Exact dimer ground states of a spin-(½, ½, 3/2) chain with one dimer and a lone spin per cell

Each cell n ∈ ℤ has spins aₙ, bₙ and cₙ of lengths ½, ½ and 3/2 (ħ = 1), in that order. With Tₙ = aₙ + bₙ,

H = D + λV, D = Σₙ 0.5 Tₙ², V = Σₙ [aₙ·Tₙ₊₁ + 2 cₙ·Tₙ + aₙ₊₁·Tₙ].

Singlets on these dimers have energy 0. Bracket the range −λ₋ ≤ λ ≤ λ₊ in which no state is lower.

Bounds are rounded outwards (lower ones down, upper ones up), but values after ≈ are rounded to the nearest. Percentages come from the printed bounds.

If C is a spin, or a sum of spins, outside a dimer of total spin T, and has length at most ℓ, then −r T²/2 ≤ C·T ≤ ℓ T²/2, with r = 1 for ℓ = ½ and ℓ + 1 otherwise, the triplet being the worst case. H ≥ 0 as long as each dimer's term in D pays for its terms in λV.

For λ > 0, the terms of V, grouped by dimer, obey (aₙ₋₁ + cₙ + aₙ₊₁)·Tₙ + cₙ·Tₙ ≥ −(7/2 + 5/2) Tₙ²/2, so λ₊ ≥ 1/6.

Any state with ⟨λV⟩ < 0 wins once |λ| > ⟨D⟩/|⟨V⟩|. Trial states that gained little or nothing are left out. As a product state that repeats every two cells, couple c₁ with b₁ to total spin 1, pointing down, so that ⟨b₁·c₁⟩ = −5/4, ⟨cᶻ₁⟩ = −5/4 and ⟨bᶻ₁⟩ = 1/4; likewise c₂ with b₂, pointing up; point a₁ up and a₂ down. Per cell this has ⟨D⟩ = 7/8 and ⟨V⟩ = −9/2, so λ₊ ≤ 7/36 ≈ 0.1944. The best state of a finite run, with singlets and unpolarized lone spins elsewhere, gives λ₊ ≤ 0.1869 on a₁…c₂ (total spin 0), 0.1857 on a₁…b₃ (0) and 0.1829 on a₁…c₃ (½). Matrix-product states of bond dimension χ give λ₊ ≤ 0.9543/5.3321 ≤ 0.179 (χ = 4), 0.8573/4.8486 ≤ 0.1769 (χ = 8) and 0.8413/4.7664 ≤ 0.1766 (χ = 16). Sharing each term among its copies in a cluster, equally or optimally, gives these lower bounds on λ₊:

best cluster tried of each length | equal shares | optimized | short of 0.1766 by | time
a₁…b₂ | 0.098 | 0.162 | 8.3% | 0.03 s
a₁…c₂ | 0.1666 | 0.1666 | 5.7% | 0.04 s
a₁…a₃ | 0.1693 | 0.1741 | 1.4% | 0.06 s
c₁…a₄ | 0.1693 | 0.1741 | 1.4% | 0.2 s
a₁…c₃ | 0.1709 | 0.1741 | 1.4% | 2 s
a₁…a₄ | 0.1715 | 0.1746 | 1.1% | 6 s

So 0.1746 ≤ λ₊ ≤ 0.1766. The lower bound comes from the row a₁…a₄, and the upper from the state with χ = 16, by separate certificates that are not printed.

For λ < 0, the terms of −V, grouped by dimer, obey −(aₙ₋₁ + cₙ + aₙ₊₁)·Tₙ − cₙ·Tₙ ≥ −(5/2 + 3/2) Tₙ²/2, so λ₋ ≥ 1/4.

As a product state that repeats every cell, point a₁, b₁, c₁ up. Per cell this has ⟨D⟩ = 1 and ⟨V⟩ = 4, so λ₋ ≤ 1/4. So λ₋ = 1/4 exactly.